Slowest relaxation of exchange of quanta between equally spaced levels

N particles react by
A + C ⇌ 2B, k = 1 forward, 3 back
A + D ⇌ B + C, k = 3 forward, 1 back
A + E ⇌ B + D, k = 1 forward, 1 back
A + E ⇌ 2C, k = 9 forward, 1 back
B + D ⇌ 2C, k = 9 forward, 1 back
B + E ⇌ C + D, k = 3 forward, 1 back
C + E ⇌ 2D, k = 1 forward, 3 back
at rates k·nn′/N, or k·n(n − 1)/N for like reactants. Bound the master equation's least nonzero decay rate Δ, over all compositions, as N → ∞.

All bounds are rounded outwards (lower ones down, upper ones up).

Write dp/dt = −Hp/N. Detailed balance holds at A:B:C:D:E = 1:1:3:1:1, so H is similar to a sum of positive terms hᵢⱼ, one for each pair of particles. It conserves n(B) + 2n(C) + 3n(D) + 4n(E). Two particles: H = [[1,−6], [−1,6]] on AC,BB; H = [[3,−1], [−3,1]] on AD,BC; H = [[10,−1,−2], [−1,10,−2], [−9,−9,4]] on AE,BD,CC; H = [[3,−1], [−3,1]] on BE,CD; H = [[1,−6], [−1,6]] on CE,DD; and H = 0 on any other pair. So a pair term has norm 13.

Upper bounds. The fractions obey a′ = −ac − 3ad − 10ae + 3b² + bc + bd + c², b′ = 2ac + 3ad + ae − 6b² − bc − 10bd − 3be + c² + cd, c′ = −ac + 3ad + 18ae + 3b² − bc + 18bd + 3be − 4c² − cd − ce + 3d², d′ = −3ad + ae + bc − 10bd + 3be + c² − cd + 2ce − 6d², e′ = −10ae + bd − 3be + c² + cd − ce + 3d². Near an equilibrium, linear observables are eigenfunctions up to an error of order 1/√N, so each nonzero eigenvalue x of the linearized dynamics is at least Δ. Among the species present, its matrix is minus the Jacobian. For absent species it is instead minus the rate matrix of one such particle in that background, which counts as lost when a reaction leaves two of them. A search for equilibria with low x gave these examples. By composition A:B:C:D:E,
1:0:0:0:0 has [[0,0,0,0,0], [0,0,0,0,0], [0,0,1,0,0], [0,0,0,3,0], [0,0,0,0,10]], x²(x − 1)(x − 3)(x − 10) = 0, so Δ ≤ 1.
0:0:0:0:1 has [[10,0,0,0,0], [0,3,0,0,0], [0,0,1,0,0], [0,0,0,0,0], [0,0,0,0,0]], x²(x − 1)(x − 3)(x − 10) = 0, so Δ ≤ 1.
1296:216:108:6:1 has [[136,−1410,864,3672,12960], [−235,2763,−2598,−1836,−648], [72,−1299,2383,−7704,−23868], [17,−51,−428,6228,−2160], [10,−3,−221,−360,13716]]/1627, so Δ ≤ 2.472.
1:1:3:1:1 has [[16,−10,−6,2,10], [−10,28,−8,4,2], [−18,−24,28,−24,−18], [2,4,−8,28,−10], [10,2,−6,−10,16]]/7, x²(7x − 30)(7x² − 86x + 256) = 0, so Δ ≤ 30/7.
1:2:12:8:16 has [[196,−32,−25,1,10], [−64,164,−32,5,5], [−300,−192,123,−75,−12], [8,20,−50,131,−31], [160,40,−16,−62,28]]/39, x²(2197x³ − 36166x² + 192725x − 329994) = 0, so Δ ≤ 3.751.

Lower bounds. H² sums products of pair terms that coincide (≥ 0), share one particle (T) or are disjoint (R ≥ 0). If T + tR ≥ κH for n particles and some fixed t, averaging over the n-subsets of N particles gives T + tR(n − 3)/(N − 3) ≥ κH(N − 2)/(n − 2). For large N the left side is at most H², so Δ ≥ κ/(n − 2). For n = 3, κ is the least generalized eigenvalue away from the zero mode. On the classes of connected states on which H acts, leaving out repeated spectra:
AAC,ABB: H = [[2,−6], [−2,6]], T = [[2,−6], [−2,6]], κ = 1
AAD,ABC,BBB: H = [[6,−1,0], [−6,2,−18], [0,−1,18]], T = [[18,−4,18], [−24,17,−234], [6,−13,216]], κ² − 15κ + 35 = 0, κ = (15 − √85)/2
AAE,ABD,ACC,BBC: H = [[20,−1,−2,0], [−2,13,−2,−2], [−18,−9,6,−6], [0,−3,−2,8]], T = [[200,−13,−24,14], [−26,64,−4,−22], [−216,−18,36,−24], [42,−33,−8,32]], 18κ³ − 326κ² + 1645κ − 2222 = 0, κ = 2.177
ABE,ACD,BBD,BCC: H = [[13,−1,−2,−2], [−3,5,−6,−2], [−1,−1,26,−2], [−9,−3,−18,6]], T = [[61,−6,−32,−6], [−18,17,−102,4], [−16,−17,440,−34], [−27,6,−306,36]], 28κ³ − 670κ² + 3620κ − 5087 = 0, κ = 2.265
ACE,ADD,BBE,BCD,CCC: H = [[12,−6,−6,−1,−6], [−1,12,0,−1,0], [−1,0,12,−1,0], [−1,−6,−6,12,−6], [−9,0,0,−9,12]], T = [[78,−96,−96,44,−60], [−16,90,12,−19,12], [−16,12,90,−19,12], [44,−114,−114,84,−60], [−90,108,108,−90,96]], (2κ − 13)(26κ³ − 503κ² + 2512κ − 3628) = 0, κ = 2.702
So Δ ≥ 1.

Lower bounds on Δ as n grows. Knabe's version uses only the n-particle gap ε and the pair term's norm, and the other columns are κ/(n − 2):
n | largest matrix | gap ε of H ≥ | Knabe (ε − 13)/(n − 2) | t = 0 | t = 1 | t = 100 | seconds
3 | 5 | 6.917 | none | 1 | 1 | 1 | 0.08
4 | 8 | 9 | none | 1 | 1 | 1 | 0.1
5 | 12 | 10 | none | 1 | 1 | 1 | 0.2
7 | 24 | 12 | none | 1 | 1 | 1 | 0.3
10 | 55 | 15 | 1/4 | 1 | 1 | 1 | 1
15 | 150 | 19.99 | 0.537 | 0.999999 | 0.999999 | 0.999999 | 2

So Δ = 1 exactly. A worst state (uncertified) at n = 15, t = 100 has mean composition 91:4:5:≈0:≈0%, against 100:0:0:0:0% for the nearest tied best equilibrium above.